The spinless Salpeter equation for a particle of mass 0.5 in a shifted logarithmic potential

In the continuum in three dimensions (ħ = c = 1), H = √(p² + 0.25) + V(r), with V = 0.5 ln(1 + r). Bound the lowest level E for ℓ = 0, 1 and 3. Gaps are relative to the kinetic energy, without the rest mass.

Bounds are rounded outwards (lower ones down, upper ones up). Gaps and other percentages come from the printed numbers.

Two local substitutes for the root give lower bounds. One is Herbst's inequality, which in the sector ℓ is |p| ≥ C/r with C = 2Γ(ℓ/2 + 1)²/Γ(ℓ/2 + ½)². It's applied after √(p² + 0.25) ≥ s|p| + 0.5√(1 − s²) for any s in [0, 1]. The other uses that the square root is operator monotone: for any φ(r), 0.25 + p² ≥ M = 0.25 + φ′ + (2ℓ + 2)φ/r − φ², so H ≥ V + √M if M ≥ 0. From above, the root lies below each tangent (0.25 + p² + μ²)/(2μ), which gives a Schrödinger operator, and Ritz's method can take it exactly in momentum space. All bounds are proved in interval arithmetic. Brackets show the gap to the best bound on the other side.

For ℓ = 0, where the kinetic energy is about 0.211 (uncertified):
- With C = 2/π and s = 0.67, V + 0.67C/r ≥ 0.7422, with its minimum at r ≈ 1.4, and the mass adds about 0.3712, so E ≥ 1.113 (98%).
- φ = 0.5r/√(1 + r²) gives M = 0.25 + 1.5/√(1 + r²) − 0.25r²/(1 + r²) − 0.5r²/(1 + r²)^(3/2) and E ≥ 1.282 (18%), tightest at r ≈ 2.3.
- φ = 0.44r/√(1 + r²) + 0.037r e^(−0.1r) gives M = 0.25 + 0.111e^(−0.1r) − 0.0037r e^(−0.1r) − 0.001369r²e^(−0.2r) + 1.32/√(1 + r²) − 0.03256r²e^(−0.1r)/√(1 + r²) − 0.1936r²/(1 + r²) − 0.44r²/(1 + r²)^(3/2) and E ≥ 1.295 (12%), tightest at r ≈ 0 and 2.4.
- The best φ solves a Klein–Gordon problem: a validated node count shows 0.25 + p² ≥ max(1.3154 − V, 0)², so E ≥ 1.3154 (2.5%).
- The nonrelativistic tangent μ = 0.5 adds 0.5 to the level of p² + V, at most 0.87127, so E ≤ 1.3713 (26%).
- The tangent μ = 0.71 adds about 0.53106 to the level of p²/1.42 + V, at most 0.80859, so E ≤ 1.3397 (12%).
- The radial function e^(−0.56r) has ⟨V⟩ ≈ 0.60995 and ⟨p²⟩ = 0.3136, so Jensen's inequality would put its kinetic term below 0.75074. Its momentum density, ∝ p²/(p² + 0.3136)⁴, gives about 0.71487, so E ≤ 1.3249 (4.5%).
- Polynomials of 4, 6 and 8 terms times e^(−0.8r) give E ≤ 1.320623, 1.320623 and 1.320623 (1 s).
So 1.3154 ≤ E ≤ 1.320623, a gap of 2.5%. The last Ritz step gained under 0.1% of that.

For ℓ = 1, where the kinetic energy is about 0.243 (uncertified):
- With C = π/2 and s = 0.72, V + 0.72C/r ≥ 1.0701, with its minimum at r ≈ 3.0, and the mass adds about 0.3470, so E ≥ 1.417 (51%).
- φ = 0.5r/√(1 + r²) gives M = 0.25 + 2.5/√(1 + r²) − 0.25r²/(1 + r²) − 0.5r²/(1 + r²)^(3/2) and E ≥ 1.512 (12%), tightest at r ≈ 3.3.
- φ = 0.374r/√(1 + r²) + 4.85r/(100 + r²) gives M = 0.25 + 1.87/√(1 + r²) − 0.139876r²/(1 + r²) + 24.25/(100 + r²) − 0.374r²/(1 + r²)^(3/2) − 3.6278r²/((100 + r²)√(1 + r²)) − 33.2225r²/(100 + r²)² and E ≥ 1.5358 (2.6%), tightest at r ≈ 3.6 and 7.0.
- The best φ gives E ≥ 1.5395 (1.0%).
- The nonrelativistic tangent μ = 0.5 adds 0.5 to the level of p² + V, at most 1.09742, so E ≤ 1.5975 (24%).
- The tangent μ = 0.74 adds about 0.53892 to the level of p²/1.48 + V, at most 1.01806, so E ≤ 1.5570 (7.2%).
- The radial function r e^(−0.58r) has ⟨V⟩ ≈ 0.80266 and ⟨p²⟩ = 0.3364, so Jensen's inequality would put its kinetic term below 0.76577. Its momentum density, ∝ p⁴/(p² + 0.3364)⁶, gives about 0.74173, so E ≤ 1.5444 (2.0%).
- Polynomials of 4, 6 and 8 terms times r e^(−0.8r) give E ≤ 1.542017, 1.542015 and 1.542015 (1.1 s).
So 1.5395 ≤ E ≤ 1.542015, a gap of 1.0%. The last Ritz step gained under 0.1% of that.

For ℓ = 3, where the kinetic energy is about 0.270 (uncertified):
- With C = 9π/8 and s = 0.76, V + 0.76C/r ≥ 1.4202, with its minimum at r ≈ 6.2, and the mass adds about 0.3250, so E ≥ 1.745 (25%).
- φ = 0.5 gives M = 4/r and E ≥ 1.788 (9.5%), tightest at r ≈ 5.6.
- φ = 0.4 + 0.0347r e^(−0.05r) gives M = 3.2/r + 0.09 + 0.3123e^(−0.05r) − 0.029495r e^(−0.05r) − 0.00120409r²e^(−0.1r) and E ≥ 1.8092 (1.6%), tightest at r ≈ 6.5.
- The best φ gives E ≥ 1.81266 (0.35%).
- The nonrelativistic tangent μ = 0.5 adds 0.5 to the level of p² + V, at most 1.372052, so E ≤ 1.87206 (22%).
- The tangent μ = 0.77 adds about 0.547338 to the level of p²/1.54 + V, at most 1.276418, so E ≤ 1.82376 (4.1%).
- The radial function r³ e^(−0.61r) has ⟨V⟩ ≈ 1.041267 and ⟨p²⟩ = 0.3721, so Jensen's inequality would put its kinetic term below 0.788734. Its momentum density, ∝ p⁸/(p² + 0.3721)¹⁰, gives about 0.773503, so E ≤ 1.81477 (0.78%).
- Polynomials of 4, 6 and 8 terms times r³ e^(−0.6r) give E ≤ 1.8136073, 1.8136005 and 1.8136002 (1.4 s).
So 1.81266 ≤ E ≤ 1.8136002, a gap of 0.35%. The last Ritz step gained under 0.1% of that.

The step from ℓ = 0 to ℓ = 1 is therefore between 0.2188 and 0.2267.